Grand potential of free fermions on a three-dimensional net with coordination 4 at T = 1/2

The infinite net has sites A, B and C in each cell (r₁,r₂,r₃). The bonds are A–B, A–B(−1,0,0), A–C, A–C(0,0,−1), B–C, B–C(0,−1,0) and their translates, where a bare letter means cell 0. Spinless fermions hop with the one-particle matrix h, whose elements are −1 on every bond, at zero chemical potential. With Boltzmann's constant 1, bound W = −T ln 2 − Ω, where Ω is the grand potential per site.

Bounds are rounded outwards (lower ones down, upper ones up), and the gaps between them come from the printed numbers.

Over h's eigenvalues ε, Ω = ⟨ε⟩/2 − T⟨ln 2cosh(ε/2T)⟩. So W is the mean of g(x) = (1/2) ln cosh(√x) over the spectrum of x = h². As a sum of T ln(1 + x/ν²) over Matsubara frequencies ν, g has derivatives of alternating sign. The largest absolute row sum of h is 4, so x ≤ 16.

Summing the squares in a row of hᵏ gives the diagonal of h²ᵏ.
h²: 4×1² = 4; h⁴: 4² + 12×1² = 28; h⁶: 4×7² + 2² + 34×1² = 234; h⁸: 28² + 2×11² + 10×10² + 4×4² + 28×2² + 34×1² = 2236.

For k = 0, 1, …, the moments mₖ = ⟨xᵏ⟩ begin 1, 4, 28, 234, 2236, 23754, 273722, 3351016. The means of (16 − x)xᵏ begin 12, 36, 214, 1508, 12022, 106342.

A Gauss, Radau or Lobatto rule replaces the spectrum by a few weighted nodes with the same moments up to order K, fixing none, one or both ends of x's range as nodes. The others are the roots of a polynomial that is orthogonal under the weight which vanishes at those ends. The rule integrates a Hermite interpolant of g, whose remainder has one sign, so rules with a node at 0 give lower bounds and the others upper bounds.
K = 1: Lobatto gives (3/4) g(0) + (1/4) g(16), so W ≥ 0.413.
   Gauss gives g(4), so W ≤ 0.663.
K = 2: Radau gives (3/7) g(0) + (4/7) g(7), so W ≥ 0.559.
   Radau gives (12/13) g(3) + (1/13) g(16) ≈ 0.494 + 0.127, so W ≤ 0.621.
K = 3: Lobatto gives (159/428) g(0) + 0.6023 g(107/18) + (19/724) g(16) ≈ 0 + 0.528 + 0.043, so W ≥ 0.571.
   Gauss, from the roots of 6x² − 61x + 76, gives 0.6492 g((61 − √1897)/12) + 0.3508 g((61 + √1897)/12) ≈ 0.194 + 0.397, so W ≤ 0.591.
K = 4: Radau, from the roots of 38x² − 598x + 1963, gives (635/1963) g(0) + 0.54485 g(4.6662) + 0.1317 g(11.07) ≈ 0 + 0.4032 + 0.1735, so W ≥ 0.5767.
   Radau, from the roots of 318x² − 2598x + 2123, gives 0.53435 g(0.9210) + 0.45052 g(7.249) + 0.015132 g(16) ≈ 0.1078 + 0.4514 + 0.0250, so W ≤ 0.5842.
K = 5: Lobatto, from the roots of 2123x² − 27520x + 74661, gives 0.3010 g(0) + 0.4625 g(3.866) + 0.22779 g(9.0969) + 0.008739 g(16) ≈ 0 + 0.29888 + 0.26485 + 0.01445, so W ≥ 0.5781.
   Gauss, from the roots of 635x³ − 11956x² + 52761x − 24866, gives 0.44085 g(0.5341) + 0.48937 g(5.930) + 0.069779 g(12.36) ≈ 0.0543 + 0.4281 + 0.0985, so W ≤ 0.5809.
K = 6: Radau, from the roots of 12433x³ − 292906x² + 1958569x − 3525029, gives 0.2788 g(0) + 0.3422 g(2.909) + 0.339785 g(7.30064) + 0.03925 g(13.35) ≈ 0 + 0.1788 + 0.3420 + 0.0581, so W ≥ 0.5789.
   Radau, from the roots of 179767x³ − 2892542x² + 10915551x − 3753707, gives 0.3998 g(0.3815) + 0.4705 g(5.215) + 0.12383 g(10.494) + 0.005895 g(16) ≈ 0.03593 + 0.37659 + 0.15775 + 0.00975, so W ≤ 0.5801.

Gaps are relative to the last row's midpoint, W ≈ 0.579, and some odd K are skipped.
K | W ≥ | W ≤ | gap/W
6 | 0.5789 | 0.5801 | 0.21%
7 | 0.57915 | 0.57959 | 0.076%
8 | 0.57928 | 0.57947 | 0.033%
10 | 0.579359 | 0.579391 | 0.0055%
12 | 0.5793706 | 0.5793765 | 0.0010%
14 | 0.5793729 | 0.5793741 | 0.00021%
These rules and 14 exact moments took 0.3 s. The high-temperature series begins 1 − 7/6 + 13/5 − 9503/1260 ≈ −5.109, with growing terms. At K = 8, knowing only x ≤ 32 gives W ≤ 0.57954, and having no ceiling W ≤ 0.57959, which multiply the gap by 1.4 and 1.6.

The derivatives of ½√x tanh(√x/2T) and of √x alternate too. At K = 14, the first gives the energy −0.802152 ≤ ⟨H − μN⟩ ≤ −0.802139 per site, hence for the entropy s = (⟨H − μN⟩ − Ω)/T, 0.247588 ≤ s ≤ 0.247618. The second gives −0.856 ≤ Ω ≤ −0.839 at T = 0.